# A lower bound that keeps the on-site repulsion, by freezing one spin at a time: one C–C σ bond and one unpaired electron of the cyclopropyl radical

The cyclopropyl radical (C₃H₅, SMILES C1C[CH]1, with its heavy atoms numbered from the left). Bond lengths in Å: C1–C3 1.46. We keep 3 electrons in 3 atom-centred combinations of ROHF/def2-SVP orbitals of the doublet, and freeze the other 20. They are 1 = sp(C1→C3), 2 = sp(C3→C1), 3 = sp(C3). Only the Coulomb integrals (pp|qq) and the larger exchange integrals (pq|pq) are kept, and the mean field of the others is included in h.

H = Σ h_pq E_pq + ½ Σ (pq|rs) (E_pq E_rs − δ_qr E_ps), where E_pq = a†_p↑ a_q↑ + a†_p↓ a_q↓. It is defined by these rounded integrals, in units of 10 millihartree, with h_pq = h_qp and (pq|rs) = (qp|rs) = (rs|pq). Any others are zero.
h11 = −125, h22 = −143, h33 = −125, h12 = −43, h13 = 1, h23 = −5
(11|11) = 77, (11|22) = 49, (11|33) = 34, (22|22) = 79, (22|33) = 55, (33|33) = 56
(23|23) = 5

Proved bounds are rounded outwards, gaps and percentages come from the printed bounds, and a number after “at most” is rounded up. Means, estimates and other approximate numbers below are rounded one at a time, so a list of them can miss its exact total in the last digit, and one that shows as zero may just be small.

The aim is to bound the lowest energy E of 3 electrons from below, by an argument whose matrices have only one row for each orbital. Write n1 = E_11, T12 = E_12 + E_21 and so on, and |A|² = A†A.

## A trial state

For an upper bound use a Gutzwiller state ψ. Start from the determinant with these molecular orbitals, given as unnormalized combinations of orbitals 1 to 3:
two electrons in (20, 17, 1)
one up electron in (−1, 0, 10)
Expand it in occupations of the original orbitals, and multiply each term by g_p for every doubly occupied p, with g = (0.7, 1, 1).
Summing exactly over its 9 determinants gives, for the occupations and the main hops,
⟨n1⟩ ≈ 0.99, ⟨n2⟩ ≈ 1.01, ⟨n3⟩ ≈ 1.00, ⟨T12⟩ ≈ 1.96, ⟨T23⟩ ≈ 0.14
The one-electron part of H has the mean −478.378 and the repulsion 147.781, both rounded up, so E ≤ −330.59.

## Dropping the fluctuations

Measure the charges from round values near their means, δn = n − (1, 1, 1), and let W = ½ Σ (pp|qq) δn_p δn_q, summed over all p and q. Each exchange integral contributes ½ (pq|pq)(T_pq² − n_p − n_q) to H. Centre its square in the same way, and let
X = 2.5(T23 − 0.1)²
Then
H − W − X = −244.025 − 3.5 n1 − 2 n2 − 10.5 n3 − 43 T12 + T13 − 4.5 T23
Call the matrix of this one-electron operator F. Its eigenvalues, rounded down and checked exactly, are −45.93, −10.64 and 40.55. The Coulomb matrix (pp|qq) is positive definite, so dropping W and X and filling the lowest levels gives Onsager's bound, E ≥ −244.025 − 2·45.93 − 10.64 = −346.525.

That is about 15.94 below the upper bound, and ⟨W⟩ in ψ accounts for 11.99 of it, because hopping keeps the charges fluctuating:
⟨δn1²⟩ ≈ 0.41, ⟨δn2²⟩ ≈ 0.41, ⟨δn3²⟩ ≈ 0.01

## How much on-site repulsion can be kept

The next argument can handle on-site terms ½ u_p δn_p², so take as much of them out of W as leaves the rest a sum of squares. Then Σ u_p c_p² can't exceed Σ (pp|qq) c_p c_q for any charges c that add up to zero. The tightest limits from moving one charge between two orbitals, along with the tightest for each orbital, are
u1 + u2 ≤ 58, u2 + u3 ≤ 25
Each unit of u_p gains about ½ ⟨δn_p²⟩, and the estimates here use unrounded values. Equal values can go up to about 12.3, for an estimated gain of 5.1. By this estimate, it is better to spend where the fluctuation is largest for its coefficient in these limits. Within the limits from every possible c, we maximize a weighted sum of the √(u_p + ū), where ū is the limit for equal values. We try weighting by the fluctuations, and then by how fast each u_p raises the next argument's bound, and keep the u with the higher bound. Tuning numerically gives
u = (48, 8, 15), with an estimated gain of 11.6.
The δn add up to zero, so eliminate δn3 from W′ = W − ½ Σ u_p δn_p² and complete the square in each of the others in turn. The weights are about 1.0 and 0.75, both positive, so W′ ≥ 0, and dropping it leaves a Hubbard model.

## Freezing one spin at a time

Let z_p = n_p − 1 and s_pσ = 2 a†_pσ a_pσ − 1, which is ±1. Then ½ u_p z_p² = Δ_p (1 + s_p↑ s_p↓), with Δ = u/4. Following Langer and Mattis, give half of this interaction to each spin. The up electrons then move in a potential ±Δ_p that the down electrons set:
K↑ = Σ M_pq (a†_p↑ a_q↑ − ½ δ_pq), with M_pq = f_pq + δ_pq Δ_p s_p↓,
and likewise for K↓. Off the diagonal, f = F. On it, f_pp = F_pp − u_p z̄_p − μ − v_p, where z̄ = z − δn is roughly the mean of z, and μ is a chemical potential, which is tuned, and usually puts zero between the filled and empty eigenvalues of f, or near a half-filled one. The terms v_p z_p are held back to cancel ones that the squares will produce, so v is adjusted to match those, both before and after the squares are rounded. Take
Δ = (12, 2, 3.75)
z̄ = (0, 0, 0)
μ = −10
v = (−0.5, 0, −0.3)
Then f has the diagonal (7, 8, −0.2). The constant gains tr F + Σ Δ + ½ Σ u z̄² + μ Σ z, and becomes −244.025 − 16 + 17.75 = −242.275. So
H ≥ K↑ + K↓ − 242.275 − 0.5 z1 − 0.3 z3

For two vectors χ and φ, let C = Σ χ_p a_p↑ and B = Σ (Mφ)_p a_p↑. The s_p↓ commute with every a_q↑, so B†B + BB† is just |Mφ|², and the terms with six fermion operators cancel between these two squares:
|wC + B|² + |wC† − B†|² = w² |χ|² + |Mφ|² + w ([C†, B] + [B†, C])
If the χ and φ run over dual bases, the commutators add up to 4K↑. Since s² = 1, |Mφ|² = φ·Qφ + 2 Σ Δ_p φ_p (fφ)_p s_p↓, where Q = f² + Δ². So, dividing by 4w and adding the two spins,
K↑ + K↓ ≥ −Σ (w |χ|² + φ·Qφ/w)/2 − Σ r_p z_p, with r_p = Δ_p Σ φ_p (fφ)_p/w,
where the unlabelled sums run over the basis, and each member has its own w > 0. Call the first sum the cost. The lower triangle of Q, rounded, is
1: 2043
2: −650, 1937
3: 200, −78, 35

## Choosing the basis

The simplest choice makes χ = φ each orbital in turn, with w = √Q_pp. The cost is then about 45.2 + 44.0 + 5.9 = 95.1, which would give about −337.4 if the terms in z still cancelled. That wastes the off-diagonal part of Q. Replacing the basis vector φ⁽ᵏ⁾ by φ⁽ᵏ⁾ − x φ⁽ʲ⁾, and χ⁽ʲ⁾ by χ⁽ʲ⁾ + x χ⁽ᵏ⁾, keeps the bases dual. To second order it is best at x = Q_jk/(w_j (w_j + w_k)), where it gains Q_jk²/(2 w_j w_k (w_j + w_k)). These are the pairs with a Q_jk that is not rounded to zero, or the twelve largest if there are more, worked out from the unrounded Q.

| j, k | x | estimated gain |
| --- | --- | --- |
| 1, 2 | −0.16 | 1.19 |
| 1, 3 | 0.09 | 1.46 |
| 2, 3 | −0.04 | 0.23 |

No basis can bring the cost below the trace of √Q, which is about 92.1. That is reached when Σ w χχᵀ = √Q, so take the χ from completing squares in √Q, which to first order gives the x above. We choose the basis before the last adjustment of v, and so with a Q slightly different from the one shown. The dual vectors φ form a triangular matrix. Round it to one decimal, move entries below its diagonal by 0.1 where that lowers the cost, and drop those that gain almost nothing. The χ are then the exact duals of the φ, and are shown rounded. Each w is near √(φ·Qφ/|χ|²), and each cost (w |χ|² + φ·Qφ/w)/2 is rounded up.

| φ | χ | φ·Qφ | w | cost |
| --- | --- | --- | --- | --- |
| (1, 0, 0) | (1, −0.2, 0.1) | 2043 | 44 | 46.32 |
| (0.2, 1, 0) | (0, 1, 0) | 1759 | 42 | 41.95 |
| (−0.1, 0, 1) | (0, 0, 1) | 15.7 | 4 | 3.97 |

They give r ≈ (−0.56, −0.03, −0.28). Since |z_p| ≤ 1, what is left of Σ (v_p − r_p) z_p is at least −0.11. Hence
E ≥ −242.275 − 46.32 − 41.95 − 3.97 − 0.11 = −334.625
which closes 75% of the gap between Onsager's bound and the upper bound.

## Where the slack is

The lower bound is at most 4.04 below the upper bound. Evaluating each nonnegative part in ψ shows where that slack lies.

| part | slack |
| --- | --- |
| W′, the repulsion that was dropped | 0.41 |
| X, the exchange squares | 2.50 |
| the squares of the first row | 0.31 |
| the squares of the second row | 0.44 |
| the squares of the third row | 0.24 |
| rounding, and the leftover terms in z | 0.13 |
| rounding of the total and of the rows above | 0.01 |

## Result

So, rounding outwards, −334.63 ≤ E ≤ −330.59 is proved for this Hamiltonian. The window is 4.04 wide (about 40 millihartree). Diagonalizing in floating point gives E ≈ −330.77, which isn't part of the proof.

# The same method for the π electrons of 1,2,4-triazole with its C3–H7 bond stretched to 1.95 Å

1,2,4-triazole (C₂H₃N₃, SMILES c1nc[nH]n1, with its heavy atoms numbered from the left), with its C3–H7 bond stretched from 1.07 to 1.95 Å. Bond lengths in Å: C1–N2, C3–N4 1.35; N2–C3, C1–N5 1.31. We keep 6 electrons in 5 atom-centred combinations of RHF/6-31G orbitals, and freeze the other 30. They are 1 = p(C1), 2 = p(N2), 3 = p(C3), 4 = p(N4), 5 = p(N5). Only the Coulomb integrals (pp|qq) are kept, and the mean field of the others is included in h.

H = Σ h_pq E_pq + ½ Σ (pq|rs) (E_pq E_rs − δ_qr E_ps), where E_pq = a†_p↑ a_q↑ + a†_p↓ a_q↓. It is defined by these rounded integrals, in units of 10 millihartree, with h_pq = h_qp and (pq|rs) = (qp|rs) = (rs|pq). Any others are zero.
h11 = −185, h22 = −194, h33 = −188, h44 = −222, h55 = −204, h12 = −14, h13 = −1, h15 = −15, h23 = −15, h24 = 1, h25 = 1, h34 = −14, h45 = −13
(11|11) = 63, (11|22) = 34, (11|33) = 23, (11|44) = 23, (11|55) = 34, (22|22) = 74, (22|33) = 34, (22|44) = 23, (22|55) = 22, (33|33) = 63, (33|44) = 34, (33|55) = 22, (44|44) = 72, (44|55) = 34, (55|55) = 74

The aim is to bound the lowest energy E of 6 electrons from below, by an argument whose matrices have only one row for each orbital.

## A trial state

For an upper bound use a Gutzwiller state ψ. Start from the determinant with these molecular orbitals, given as unnormalized combinations of orbitals 1 to 5:
two electrons in each of (−2, −1, 4, 10, 2), (8, 20, 13, −1, −2) and (14, 0, −6, 1, 20)
Expand it in occupations of the original orbitals, and multiply each term by g_p for every doubly occupied p, with g = (0.7, 0.65, 0.7, 0.7, 0.6).
Summing exactly over its 100 determinants gives, for the occupations and the main hops,
⟨n1⟩ ≈ 1.02, ⟨n2⟩ ≈ 1.20, ⟨n3⟩ ≈ 0.99, ⟨n4⟩ ≈ 1.57, ⟨n5⟩ ≈ 1.22, ⟨T12⟩ ≈ 1.02, ⟨T15⟩ ≈ 1.47, ⟨T23⟩ ≈ 1.43, ⟨T34⟩ ≈ 1.10, ⟨T45⟩ ≈ 0.85
The one-electron part of H has the mean −1290.20 and the repulsion 487.68, both rounded up, so E ≤ −802.52.

## Dropping the fluctuations

Measure the charges from round values near their means, δn = n − (1, 1.2, 1, 1.6, 1.2), and let W = ½ Σ (pp|qq) δn_p δn_q, summed over all p and q. Then
H − W = −665.84 − 12.1 n1 − 11 n2 − 11.9 n3 − 17.4 n4 − 15.4 n5 − 14 T12 − T13 − 15 T15 − 15 T23 + T24 + T25 − 14 T34 − 13 T45
Its eigenvalues, rounded down and checked exactly, are −41.71, −23.39, −22.2, 7.81 and 11.67. The Coulomb matrix (pp|qq) is positive definite, so dropping W and filling the lowest levels gives Onsager's bound, E ≥ −665.84 − 2·41.71 − 2·23.39 − 2·22.2 = −840.44.

That is about 37.92 below the upper bound, and ⟨W⟩ in ψ accounts for 31.86 of it, because hopping keeps the charges fluctuating:
⟨δn1²⟩ ≈ 0.36, ⟨δn2²⟩ ≈ 0.35, ⟨δn3²⟩ ≈ 0.37, ⟨δn4²⟩ ≈ 0.29, ⟨δn5²⟩ ≈ 0.34

## How much on-site repulsion can be kept

The next argument can handle on-site terms ½ u_p δn_p², so take as much of them out of W as leaves the rest a sum of squares. Then Σ u_p c_p² can't exceed Σ (pp|qq) c_p c_q for any charges c that add up to zero. The tightest limits from moving one charge between two orbitals, along with the tightest for each orbital, are
u1 + u2 ≤ 69, u1 + u5 ≤ 69, u2 + u3 ≤ 69, u3 + u4 ≤ 67
W is smallest on a pattern of charges near c = (−2, 2, −2, 1, 1), which gives the limit 4 u1 + 4 u2 + 4 u3 + u4 + u5 ≤ 382.
Equal values can go up to about 27.1, for an estimated gain of 23.2. Tuning numerically gives
u = (24, 29, 26, 28, 31), with an estimated gain of 23.6.
With these values, the rest of W is smallest on a pattern of charges near c = (1, −2, 3, −2, 0), which gives the limit u1 + 4 u2 + 9 u3 + 4 u4 ≤ 492.
The δn add up to zero, so eliminate δn5 from W′ = W − ½ Σ u_p δn_p² and complete the square in each of the others in turn. The weights are about 7.0, 6.3, 1.5 and 0.26, all positive, so W′ ≥ 0, and dropping it leaves a Hubbard model.

## Freezing one spin at a time

Take
Δ = (6, 7.25, 6.5, 7, 7.75)
z̄ = (0, 0.2, 0, 0.6, 0.2)
μ = −9
v = (−0.2, −1.5, 0.4, −4, −2.1)
Then f has the diagonal (−2.9, −6.3, −3.3, −21.2, −10.5). The constant gains tr F + Σ Δ + ½ Σ u z̄² + μ Σ z, and becomes −665.84 − 67.8 + 34.5 + 6.24 − 9 = −701.9. So
H ≥ K↑ + K↓ − 701.9 − 0.2 z1 − 1.5 z2 + 0.4 z3 − 4 z4 − 2.1 z5

The lower triangle of Q, rounded, is
1: 466
2: 129, 515
3: 216, 144, 475
4: 195, 170, 328, 864
5: 187, 180, 182, 413, 565

## Choosing the basis

The simplest choice makes χ = φ each orbital in turn, with w = √Q_pp. The cost is then about 21.6 + 22.7 + 21.8 + 29.4 + 23.8 = 119.3, which would give about −821.2 if the terms in z still cancelled. That wastes the off-diagonal part of Q. These are the pairs with a Q_jk that is not rounded to zero, or the twelve largest if there are more, worked out from the unrounded Q.

| j, k | x | estimated gain |
| --- | --- | --- |
| 1, 2 | 0.13 | 0.38 |
| 1, 3 | 0.23 | 1.14 |
| 1, 4 | 0.18 | 0.59 |
| 1, 5 | 0.19 | 0.75 |
| 2, 3 | 0.14 | 0.47 |
| 2, 4 | 0.14 | 0.41 |
| 2, 5 | 0.17 | 0.65 |
| 3, 4 | 0.29 | 1.64 |
| 3, 5 | 0.18 | 0.70 |
| 4, 5 | 0.26 | 2.30 |

No basis can bring the cost below the trace of √Q, which is about 111.9. That is reached when Σ w χχᵀ = √Q, so take the χ from completing squares in √Q, which to first order gives the x above.

| φ | χ | φ·Qφ | w | cost |
| --- | --- | --- | --- | --- |
| (1, 0, 0, 0, 0) | (1, 0.1, 0.21, 0.173, 0.162) | 466.4 | 21 | 22.77 |
| (−0.1, 1, 0, 0, 0) | (0, 1, 0.1, 0.13, 0.139) | 494 | 22 | 22.74 |
| (−0.2, −0.1, 1, 0, 0) | (0, 0, 1, 0.3, 0.09) | 389 | 19 | 20.67 |
| (−0.1, −0.1, −0.3, 1, 0) | (0, 0, 0, 1, 0.3) | 671.5 | 25 | 27.06 |
| (−0.1, −0.1, 0, −0.3, 1) | (0, 0, 0, 0, 1) | 356.1 | 19 | 18.88 |

They give r ≈ (−0.144, −1.496, 0.343, −4.043, −2.121). Since |z_p| ≤ 1, what is left of Σ (v_p − r_p) z_p is at least −0.19. Hence
E ≥ −701.9 − 22.77 − 22.74 − 20.67 − 27.06 − 18.88 − 0.19 = −814.21
which closes 69% of the gap between Onsager's bound and the upper bound.

## Where the slack is

The lower bound is at most 11.69 below the upper bound.

| part | slack |
| --- | --- |
| W′, the repulsion that was dropped | 8.31 |
| the squares of the first row | 0.54 |
| the squares of the second row | 0.55 |
| the squares of the third row | 0.35 |
| the squares of the fourth row | 1.23 |
| the squares of the fifth row | 0.45 |
| rounding, and the leftover terms in z | 0.25 |
| rounding of the total and of the rows above | 0.01 |

## Result

So −814.21 ≤ E ≤ −802.52 is proved for this Hamiltonian. The window is 11.69 wide (about 117 millihartree). Diagonalizing in floating point gives E ≈ −803.57, which isn't part of the proof.

# The same method for one Ge–C σ bond and two Ge–H σ bonds of methylgermane

Methylgermane (CH₆Ge, SMILES C[GeH3]). Bond lengths in Å: C–Ge 1.96; Ge–H6, Ge–H7 1.49. We keep 6 electrons in 6 atom-centred combinations of RHF/def2-SVP orbitals, and freeze the other 38. They are 1 = sp(C→Ge), 2 = sp(Ge→C), 3 = sp(Ge→H6), 4 = s(H6), 5 = sp(Ge→H7), 6 = s(H7). Only the Coulomb integrals (pp|qq) and the larger exchange integrals (pq|pq) are kept, and the mean field of the others is included in h.

H = Σ h_pq E_pq + ½ Σ (pq|rs) (E_pq E_rs − δ_qr E_ps), where E_pq = a†_p↑ a_q↑ + a†_p↓ a_q↓. It is defined by these rounded integrals, in millihartree, with h_pq = h_qp and (pq|rs) = (qp|rs) = (rs|pq). Any others are zero.
h11 = −1868, h22 = −1871, h33 = −1855, h44 = −1841, h55 = −1855, h66 = −1841, h12 = −270, h13 = −39, h14 = −11, h15 = −39, h16 = −11, h23 = −56, h24 = −28, h25 = −56, h26 = −28, h34 = −287, h35 = −54, h36 = −38, h45 = −38, h46 = −14, h56 = −287
(11|11) = 734, (11|22) = 375, (11|33) = 266, (11|44) = 204, (11|55) = 266, (11|66) = 204, (22|22) = 446, (22|33) = 369, (22|44) = 277, (22|55) = 369, (22|66) = 277, (33|33) = 448, (33|44) = 385, (33|55) = 373, (33|66) = 280, (44|44) = 778, (44|55) = 280, (44|66) = 212, (55|55) = 448, (55|66) = 385, (66|66) = 778
(23|23) = 43, (25|25) = 43, (35|35) = 45

The aim is to bound the lowest energy E of 6 electrons from below, by an argument whose matrices have only one row for each orbital.

## A trial state

For an upper bound use a Gutzwiller state ψ. Start from the determinant with these molecular orbitals, given as unnormalized combinations of orbitals 1 to 6:
two electrons in each of (25, 16, 1, −1, 1, −1), (−1, 2, 36, 50, 1, −1) and (−1, 2, 1, −1, 36, 50)
Expand it in occupations of the original orbitals, and multiply each term by g_p for every doubly occupied p, with g = (0.7, 1, 1, 0.7, 1, 0.7).
Summing exactly over its 400 determinants gives, for the occupations and the main hops,
⟨n1⟩ ≈ 1.22, ⟨n2⟩ ≈ 0.78, ⟨n3⟩ ≈ 0.88, ⟨n4⟩ ≈ 1.12, ⟨n5⟩ ≈ 0.88, ⟨n6⟩ ≈ 1.12, ⟨T12⟩ ≈ 1.91, ⟨T23⟩ ≈ 0.17, ⟨T25⟩ ≈ 0.17, ⟨T34⟩ ≈ 1.94, ⟨T35⟩ ≈ 0.09, ⟨T56⟩ ≈ 1.94
The one-electron part of H has the mean −12781.47 and the repulsion 4686.21, both rounded up, so E ≤ −8095.2.

## Dropping the fluctuations

Measure the charges from round values near their means, δn = n − (1.2, 0.8, 0.9, 1.1, 0.9, 1.1), and let W = ½ Σ (pp|qq) δn_p δn_q, summed over all p and q. Each exchange integral contributes ½ (pq|pq)(T_pq² − n_p − n_q) to H. Centre its square in the same way, and let
X = 21.5(T23 − 0.2)² + 21.5(T25 − 0.2)² + 22.5(T35 − 0.1)²
Then
H − W − X = −6344.755 − 126.6 n1 − 56.6 n2 − 38.2 n3 − 76.1 n4 − 38.2 n5 − 76.1 n6 − 270 T12 − 39 T13 − 11 T14 − 39 T15 − 11 T16 − 47.4 T23 − 28 T24 − 47.4 T25 − 28 T26 − 287 T34 − 49.5 T35 − 38 T36 − 38 T45 − 14 T46 − 287 T56
Its eigenvalues, rounded down and checked exactly, are −480.8, −300, −277.1, 181.3, 226.2 and 238.2. The Coulomb matrix (pp|qq) is positive definite, so dropping W and X and filling the lowest levels gives Onsager's bound, E ≥ −6344.755 − 2·480.8 − 2·300 − 2·277.1 = −8460.555.

That is about 365.4 below the upper bound, and ⟨W⟩ in ψ accounts for 273.3 of it, because hopping keeps the charges fluctuating:
⟨δn1²⟩ ≈ 0.40, ⟨δn2²⟩ ≈ 0.40, ⟨δn3²⟩ ≈ 0.41, ⟨δn4²⟩ ≈ 0.41, ⟨δn5²⟩ ≈ 0.41, ⟨δn6²⟩ ≈ 0.41

## How much on-site repulsion can be kept

The next argument can handle on-site terms ½ u_p δn_p², so take as much of them out of W as leaves the rest a sum of squares. Then Σ u_p c_p² can't exceed Σ (pp|qq) c_p c_q for any charges c that add up to zero. The tightest limits from moving one charge between two orbitals, along with the tightest for each orbital, are
u1 + u2 ≤ 430, u2 + u3 ≤ 156, u2 + u5 ≤ 156, u3 + u4 ≤ 456, u3 + u5 ≤ 150, u5 + u6 ≤ 456
W is smallest on a pattern of charges near c = (0, 0, 4, −1, −4, 1), which gives the limit 16 u3 + u4 + 16 u5 + u6 ≤ 1852.
Equal values can go up to about 53, for an estimated gain of 65. Tuning numerically gives
u = (360, 8, 8, 392, 8, 392), with an estimated gain of 236.
With these values, the rest of W is smallest on a pattern of charges near c = (−2, 3, −1, 1, −2, 1), which gives the limit 4 u1 + 9 u2 + u3 + u4 + 4 u5 + u6 ≤ 2414.
The δn add up to zero, so eliminate δn6 from W′ = W − ½ Σ u_p δn_p² and complete the square in each of the others in turn. The weights are about 176, 24, 49, 6.8 and 2.5, all positive, so W′ ≥ 0, and dropping it leaves a Hubbard model.

## Freezing one spin at a time

Take
Δ = (90, 2, 2, 98, 2, 98)
z̄ = (0.2, −0.2, −0.1, 0.1, −0.1, 0.1)
μ = −44
v = (−22.6, 0, 0.6, −10.3, 0.6, −15.3)
Then f has the diagonal (−132, −11, 6, −61, 6, −56). The constant gains tr F + Σ Δ + ½ Σ u z̄² + μ Σ z, and becomes −6344.755 − 411.8 + 292 + 11.36 = −6453.195. So
H ≥ K↑ + K↓ − 6453.195 − 22.6 z1 + 0.6 z3 − 10.3 z4 + 0.6 z5 − 15.3 z6

The lower triangle of Q, rounded, is
1: 101708
2: 42923, 79087
3: 23218, 22213, 90071
4: 22512, 20783, 19954, 98239
5: 23218, 22213, 24986, 22071, 90071
6: 22457, 20643, 21881, 24355, 18519, 97654

## Choosing the basis

The simplest choice makes χ = φ each orbital in turn, with w = √Q_pp. The cost is then about 319 + 281 + 300 + 313 + 300 + 312 = 1825, which would give about −8278 if the terms in z still cancelled. That wastes the off-diagonal part of Q. These are the pairs with a Q_jk that is not rounded to zero, or the twelve largest if there are more, worked out from the unrounded Q.

| j, k | x | estimated gain |
| --- | --- | --- |
| 1, 2 | 0.22 | 17.1 |
| 1, 3 | 0.12 | 4.5 |
| 1, 4 | 0.11 | 4.0 |
| 1, 5 | 0.12 | 4.5 |
| 1, 6 | 0.11 | 4.0 |
| 2, 3 | 0.14 | 5.0 |
| 2, 4 | 0.12 | 4.1 |
| 2, 5 | 0.14 | 5.0 |
| 3, 5 | 0.14 | 5.8 |
| 3, 6 | 0.12 | 4.2 |
| 4, 5 | 0.11 | 4.2 |
| 4, 6 | 0.12 | 4.8 |

No basis can bring the cost below the trace of √Q, which is about 1767. That is reached when Σ w χχᵀ = √Q, so take the χ from completing squares in √Q, which to first order gives the x above.

| φ | χ | φ·Qφ | w | cost |
| --- | --- | --- | --- | --- |
| (1, 0, 0, 0, 0, 0) | (1, 0.2, 0.12, 0.132, 0.145, 0.045) | 101708 | 305 | 333.8 |
| (−0.2, 1, 0, 0, 0, 0) | (0, 1, 0.1, 0.11, 0.12, 0.12) | 65986 | 250 | 263.4 |
| (−0.1, −0.1, 1, 0, 0, 0) | (0, 0, 1, 0.1, 0.11, 0.11) | 83651 | 284 | 294.2 |
| (−0.1, −0.1, −0.1, 1, 0, 0) | (0, 0, 0, 1, 0.1, 0.1) | 90065 | 297 | 303.1 |
| (−0.1, −0.1, −0.1, −0.1, 1, 0) | (0, 0, 0, 0, 1, 0) | 78297 | 280 | 279.9 |
| (0, −0.1, −0.1, −0.1, 0, 1) | (0, 0, 0, 0, 0, 1) | 88211 | 297 | 297.1 |

They give r ≈ (−22.65, 0.38, 0.30, −10.17, 0.17, −15.84). Since |z_p| ≤ 1, what is left of Σ (v_p − r_p) z_p is at least −1.9. Hence
E ≥ −6453.195 − 333.8 − 263.4 − 294.2 − 303.1 − 279.9 − 297.1 − 1.9 = −8226.595
which closes 64% of the gap between Onsager's bound and the upper bound.

## Where the slack is

The lower bound is at most 131.4 below the upper bound.

| part | slack |
| --- | --- |
| W′, the repulsion that was dropped | 36.9 |
| X, the exchange squares | 63.7 |
| the squares of the first row | 4.9 |
| the squares of the second row | 3.9 |
| the squares of the third row | 4.4 |
| the squares of the fourth row | 5.3 |
| the squares of the fifth row | 4.9 |
| the squares of the sixth row | 5.1 |
| rounding, and the leftover terms in z | 2.3 |

## Result

So, rounding outwards, −8226.6 ≤ E ≤ −8095.2 is proved for this Hamiltonian. The window is 131.4 millihartree wide. Diagonalizing in floating point gives E ≈ −8098.2, which isn't part of the proof.